Bose–Hubbard model on the anisotropic triangular lattice at filling 3

Each site of the infinite anisotropic triangular lattice (parallel chains, joined by zigzag bonds) holds any number of bosons, n = b†b. A site has 2 chain bonds and 4 zigzag bonds.
H = −Σ_chain K_ij − ½ Σ_zigzag K_ij + Σ u_i, with K_ij = b_i†b_j + h.c. and u = 20n(n − 1).
Bound e, the lowest energy per site at mean density ⟨n⟩ = 3.

Bounds and percentage ranges are rounded outwards (lower ends down, upper ends up). Gaps and other percentages come from the printed numbers.

Anderson's bound writes H as a sum of overlapping cluster Hamiltonians h, each at least its lowest level. A chemical potential handles the density: replacing u by v = u − 90n shifts e by −270. Each h conserves N = Σ n, so small N can be diagonalized (levels at or near the minimum are rounded down, to certified floors). For the tail of large N, h is bounded by a sum of one-site floors, since ±K_ij ≤ n_i + n_j.
A chain bond has h = −K₁₂ + ¼(v₁ + v₂). On |3, 3⟩, |4, 2⟩, |5, 1⟩, |6, 0⟩ (symmetrized) it is [−75, −2√6, 0, 0; −2√6, −65, −√10, 0; 0, −√10, −35, −√6; 0, 0, −√6, 15]. For N = 0…6 the lowest levels are 0, −23.5, −45.385, −59.636, −71.091, −75.844, −77.0346. For whole n the floor is 5n² − 28.5n ≥ 5n − 55.5 on each end, so h ≥ 5N − 111, which is at least −76 from N = 7 on.
A zigzag bond has 1/2 times the h of a chain bond.
So e ≥ 270 − 77.0346 + 2 × (−38.5173) ≥ 115.930.

For the star of bonds around a site, let h be 0.66u − 64.2n at the centre, plus the mean of 0.19u − 18.1n − K over its 2 chain neighbours, plus the mean of 0.15u − 13.6n − K over its 4 zigzag neighbours. For N = 0…24 the lowest levels are 0, −64.213, −102.049, −114.009, −123.319, −132.147, −137.74, −142.793, −146.392, −149.895, −153.299, −156.588, −158.982, −161.15, −163.143, −164.96, −166.546, −167.753, −168.515, −169.044, −169.36, −169.4212, −168.877, −168.047, −166.976, and none is below −165.649 from there to N = 28. For whole n the floor is 13.2n² − 79.4n ≥ 2n − 125.4 on the centre, 1.9n² − 11.45n ≥ 2n − 23.4 on each of 2 tips and 0.75n² − 4.4n ≥ 2n − 13.6 on each of 4 tips, so h ≥ 2N − 226.6, which is at least −168.6 from N = 29 on. The stars add up to H with u replaced by u − 95.9n, so e ≥ 287.7 − 169.4212 ≥ 118.278.

Trial states bound e from above. The best Gutzwiller product of one-site states that was found has probabilities P(0), P(1), … ≈ <0.001, <0.001, 0.081, 0.838, 0.080, 0.001, <0.001, … with |⟨b⟩| = 1.00. From its unrounded amplitudes, on-site energy 123.322 and hopping −3.966 give e ≤ 119.356. Products of clusters of 2 sites, holding 1/2 of the chain bonds, give 119.224. Those of 3 sites, holding 2/3 of the chain bonds, give 119.177. Those of 4 sites, holding 3/4 of the chain bonds, give 119.153.

In the table, a cluster's bonds first have equal weights within a class, each with its share of its ends. Then each u, n and bond gets its own weight. The chemical potential is optimized for every entry. Sectors up to the listed N are certified one by one, on symmetric states, which hold the lowest level by Perron–Frobenius. Gaps from the reweighted bounds to 119.153 are relative to T = 3.91, the size of the hopping energy in the cluster product.
clusters | sites | N ≤ | states in the largest sector | e ≥ (equal) | e ≥ (reweighted) | gap | seconds
bonds | 2, 2 | 24 | 13 | 115.930 | 115.930 | 82% | 0.2
triangles | 3 | 12 | 49 | 117.044 | 117.085 | 53% | 0.2
two triangles on one bond | 4, 4 | 16 | 489 | 117.464 | 117.561 | 41% | 2
stars | 7 | 33 | 115203 | 118.157 | 118.281 | 22% | 450

Once averaged over the lattice's symmetries, a state has the same ⟨n⟩, ⟨u⟩ and ⟨K⟩ throughout each class, and reweighting exploits that. The optimum of the equally weighted stars has these uncertified averages:
part | averages | its best share of the class's u or K
α: 1 site of degree 6 | ⟨n⟩ = 3.00, ⟨u⟩ = 123.14 | 0.66
β: 2 sites of degree 1 | ⟨n⟩ = 3.00, ⟨u⟩ = 122.26 | 0.19
γ: 4 sites of degree 1 | ⟨n⟩ = 3.00, ⟨u⟩ = 121.46 | 0.15
2 chain bonds α–β | ⟨K⟩ = 2.44 | 1.00
4 zigzag bonds α–γ | ⟨K⟩ = 1.90 | 1.00
After reweighting, ⟨u⟩ = 122.73 on sites, ⟨K⟩ = 2.39 on chain bonds and ⟨K⟩ = 2.06 on zigzag bonds. Leaving the weights of n or of u unoptimized gives 118.180 or 118.157. With all weights free, also making equivalent sites agree on every P(n) up to n = 6 adds nothing visible. At the reweighted optimum (118.281) the 7-site cluster has N = 21, and P(n) ≈ <0.001, <0.001, 0.067, 0.866, 0.066, 0.001, <0.001, … on a site of degree 6, against <0.001, <0.001, 0.075, 0.850, 0.074, 0.001, <0.001, … in the cluster product. Thus 118.281 ≤ e ≤ 119.153, and the Gutzwiller bound is too high by 5.1% to 28% of T.

With the hopping scaled by s, using reweighted two triangles on one bond:
s | e ≥ | Gutzwiller e ≤ | its largest |⟨b⟩|
1/4 | 119.876 | 120.000 | 0
1/2 | 119.462 | 120.000 | 0
3/4 | 118.697 | 119.990 | 0.41
5/4 | 116.096 | 118.138 | 1.19
3/2 | 114.373 | 116.599 | 1.29
2 | 110.408 | 112.969 | 1.39
As e is concave in s, the true hopping energy at s = 1 is at least (110.408 − 119.153)/1 = −8.745 and at most (119.153 − 119.876)/0.75 = −0.964.